Barta's bound for the XY model on a 14-site fragment of the simple cubic lattice

For 14 spins 1/2, H = Σ (SᵢˣSⱼˣ + SᵢʸSⱼʸ) over 20 bonds: the path 7–8–…–12, 1–2, 1–8, 2–3, 2–5, 2–9, 3–4, 3–6, 3–10, 4–11, 5–6, 5–13, 6–14, 9–13, 10–14, 13–14. Bound the lowest energy E with total Sᶻ = 0, and the step from E to the lowest energy with Sᶻ = 1.

Bounds are rounded outwards (lower ones down, upper ones up) unless marked “about”, and the stars' minima are rounded down. Errors and the step's range come from the printed bounds.

Rotating the sublattice {1,3,5,7,9,11,14} by π about z (Marshall) makes every exchange element −1/2, so E ≥ min Hψ/ψ for any ψ > 0 on the 3432 configurations with 7 spins down. If a counts antiparallel bonds, ψ = 1 has Hψ/ψ = −0.5a. As a is at most 20 and averages 20×2×7×7/(14×13) = 140/13, −10 ≤ E ≤ −5.384.

Take ψ = tᵃ with t = 1.13. Exchanging an antiparallel bond's spins adds −½t^(the change in a) to the diagonal energy. The worst configuration at each a:
a | configurations | down spins of the worst | Hψ/ψ
20 | 2 | {2,4,6,8,10,12,13} | −½(2t⁻² + 2t⁻³ + 6t⁻⁴ + 6t⁻⁵ + 4t⁻⁶) ≥ −5.906
18 | 6 | {2,4,6,8,10,11,13} | −½(t² + 2t⁻² + 2t⁻³ + 7t⁻⁴ + 4t⁻⁵ + 2t⁻⁶) ≥ −5.828
17 | 12 | {1,2,4,6,7,10,13} | −½(t + 1 + t⁻¹ + t⁻² + 3t⁻³ + 7t⁻⁴ + 2t⁻⁵ + t⁻⁶) ≥ −5.869
16 | 36 | {1,3,6,7,9,11,13} | −½(4 + 8t⁻² + 4t⁻³) ≥ −6.519
15 | 64 | {1,4,5,6,7,9,10} | −½(2 + 6t⁻¹ + 5t⁻² + 2t⁻³) ≥ −6.306
14 | 190 | {1,3,5,7,10,11,13} | −½(t² + 2t + 4 + 4t⁻¹ + 3t⁻²) ≥ −6.714
13 | 368 | {1,2,3,7,10,11,13} | −½(t³ + 3t + 5 + t⁻¹ + 2t⁻² + t⁻³) ≥ −6.489
12 | 524 | {3,4,6,8,9,12,13} | −½(4t² + 2t + 6) ≥ −6.684
11 | 624 | {4,5,6,8,9,11,13} | −½(t³ + 4t² + 3t + 3) ≥ −6.471
10 | 682 | {2,4,5,7,9,11,13} | −½(2t⁴ + 4t² + 2t + 2) ≥ −6.315
9 | 492 | {1,2,4,5,9,11,13} | −½(3t⁴ + 2t² + 3t + 1) ≥ −5.918
8 | 252 | {1,2,3,5,6,7,12} | −½(t⁶ + 3t⁴ + 2t² + t + 1) ≥ −5.829
7 | 136 | {1…7} | −½(2t⁶ + 2t⁴ + t³ + t + 1) ≥ −5.499
6 | 42 | {1,2,5,8,9,12,13} | −½(2t⁶ + 2t⁴ + 2t²) ≥ −4.990
4 | 2 | {1,2,5,7,8,9,13} | −½(2t⁶ + 2t⁴) ≥ −3.713
So E ≥ −6.714. Raising t worsens the row a = 12, and lowering it a = 14. Numerically, those values of a hold 20% and 15% of the true state's weight.

For comparison, a star of d bonds with Sᶻ = m has its lowest level at −Δ/4 − ½√((d+1)²/4 + (Δ² − 1)m²) if |m| ≤ (d − 1)/2, where Δ = 0 is the zz coupling. Its polarized states, at Δd/4, lie higher. H is the sum of the stars of 1, 2, 3 and 4 bonds around {1,3,5,7,9,11,14}, with the minima −2/4, −½√(1.5² − 1×0.5²), −4/4 and −½√(2.5² − 1×0.5²), so E ≥ −0.5 − 0.708 − 3×1 − 2×1.225 = −6.658.

The eigenvector certifies −5.85014 ≤ E ≤ −5.85013. Barta's and Rayleigh's bounds, each optimized, with parameters counted after symmetry and errors relative to that upper end:
  tᵃ (1 parameter): −6.707 (15%) and −5.731 (2.0%)
  a factor per bond (12 parameters): −6.400 (9.4%) and −5.787 (1.1%)
  + pairs at distance 2 (26 parameters, 0.2 s): −6.075 (3.8%) and −5.8404 (0.17%)
  + all pairs (42 parameters, 0.4 s): −5.990 (2.4%) and −5.8459 (0.072%)
Rayleigh's best t is about 1.162, and at its unrounded value Barta's bound is about −6.9.

With 6 spins down, such functions give [−5.917, −5.7492]. So by them alone the step lies between −5.917 + 5.8459 = −0.0711 and −5.7492 + 5.99 = 0.2408, which doesn't even show its sign. That sector's eigenvector certifies [−5.75395, −5.75394], and the two eigenvectors narrow the difference to [0.09618, 0.0962].